16 + 5 unequal charges on the sphere S² with the logarithmic repulsion −ln r

21 classical particles lie on the unit sphere in ℝ³: 16 of kind A with charge q = 1 and 5 of kind B with charge q = 10. A pair at chord distance r has the energy qq′ times −ln r. Enclose the lowest total energy E₀.

Bounds are rounded outwards (lower ones down, upper ones up). Unless stated otherwise, gaps come from the printed bounds, and shares of the gap are rounded so that they add up.

With t = x·y = 1 − r²/2, two unit charges have f(t) = −½ ln(2 − 2t). The zonal polynomials of S² are P₁ = t, P₂ = (3t² − 1)/2, P₃ = (5t³ − 3t)/2, P₄ = (35t⁴ − 30t² + 3)/8, … By the addition theorem, Σ_ij z_i z_j P_k(t_ij) ≥ 0 for any weights z.

First take z = q. Then any h = Σ c_k P_k ≤ f with c₁, c₂, … ≥ 0 gives E₀ ≥ [4356c₀ − 516h(1)]/2, as Σq = 66 and Σq² = 516. That is the Delsarte–Yudin problem for M = 363/43 ≈ 8.442 equal particles. If their low multipoles vanished, a particle's partners would have Σ t^j = M⟨t^j⟩ − 1, with the uniform average ⟨t^j⟩, that is −1, 1.814, −1, 0.6884, … The best h of degree m touches f at the nodes t of their Gauss or Radau rule, with weights w, and proves 258 Σ w f. The table uses the unrounded t and w.
m | t (w) | f(t) | lower bound
1 | −0.134 (7.44) | −0.4096 | −787
2 | −1 (1.72), 0.126 (5.72) | −0.6931, −0.2790 | −719.8
3 | −0.709 (3.02), 0.259 (4.42) | −0.6145, −0.1970 | −703.9

A single h touches f at the same t for all pairs, whatever their charges. Instead give pairs of the kinds a and b their own h_ab = c_ab + Σ G_k[a, b] P_k ≤ f. If the matrices G_k are positive semidefinite, each multipole term T_k = ½ Σ_ij q_i q_j G_k[a_i, a_j] P_k(t_ij) is nonnegative, and E is a constant plus Σ_pairs qq′(f − h_ab) + Σ T_k. A certificate of degree 4, checked in interval arithmetic, is
h_AA = −0.23475 + 0.6886 P₁ + 0.3225 P₂ + 0.1907 P₃ + 0.0984 P₄
h_AB = −0.24441 + 0.6129 P₁ + 0.2211 P₂ + 0.075 P₃ + 0.013 P₄
h_BB = −0.27147 + 0.5456 P₁ + 0.1516 P₂ + 0.0295 P₃ + 0.0018 P₄
The G_k pass an exact positivity test, with determinants 5.4×10⁻⁵, 5.8×10⁻⁶, 6.5×10⁻⁷, 8.1×10⁻⁶. The constant is qq′c_ab for each pair, less ½q² Σ_k G_k[a, a] for each particle:
E₀ ≥ 120 × (−0.23475) + 800 × (−0.24441) + 1000 × (−0.27147) − 8 × 1.3002 − 250 × 0.7285 = −687.6946.

Semidefinite programs give the best certificates. The middle columns are the dual optimum's nearest shell with at least 0.05 partners, as t (partners), and are uncertified.
degree | A around A | A around B | B around B | lower bound | seconds
1 | 0.091 (15) | −0.055 (16) | −0.224 (4) | −783 | 0.06
2 | 0.453 (13.42) | 0.239 (11.32) | −0.035 (3.34) | −712.8 | 0.09
4 | 0.779 (8.34) | 0.392 (7.89) | 0.021 (3.09) | −687.59 | 0.2
6 | 0.841 (5.06) | 0.477 (7.19) | 0.006 (2.94) | −683.43 | 0.2
8 | 0.878 (4.24) | 0.506 (5.63) | 0.014 (3.14) | −681.880 | 0.4
13 | 0.893 (2.74) | 0.535 (5.96) | 0.017 (2.58) | −681.319 | 0.7
22 | 0.893 (2.7) | 0.534 (6.02) | 0.017 (2.54) | −681.319 | 1.3

The best of 800 numerical descents (point group C2v) has its nearest pairs in these ranges (up to four in a row).
pairs | t (partners) | energy of all such pairs
A around A | 0.92 to 0.86 (2.75), 0.7 to 0.65 (1.5), 0.48 (0.25), 0.34 to 0.29 (1.38) | −21.927
A around B | 0.58 to 0.51 (5.6), 0.24 to 0.18 (2), 0.1 to 0.02 (2.4), −0.22 (0.8) | −222.782
B around B | 0.03 to −0.02 (2.8), −0.7 (0.8), −1 (0.4) | −436.411
So −681.319 ≤ E₀ ≤ −681.120. Relative to the correlation energy (the 310.3 saved over random positions), the gap is 7.3% with a single h of degree 3, and with matrices 33% at degree 1, 10% at 2, 2.1% at 4, 0.74% at 6, 0.24% at 8, 0.064% at 13 and 0.064% at 22.

From unrounded values, the last gap comes from f − h on AB pairs (24%), T₆ (21%), f − h on AA pairs (13%), T₁₀ (9%) and other terms, each no larger (33% in all). In the degree-22 certificate, the top eigenvectors of G₁, G₂, …, times the charges, weight a B 8.62, 6.2, 3.33, 0.68, −1.16, −1.87, −1.48, −0.33 times as much as an A, against the charge ratio 10.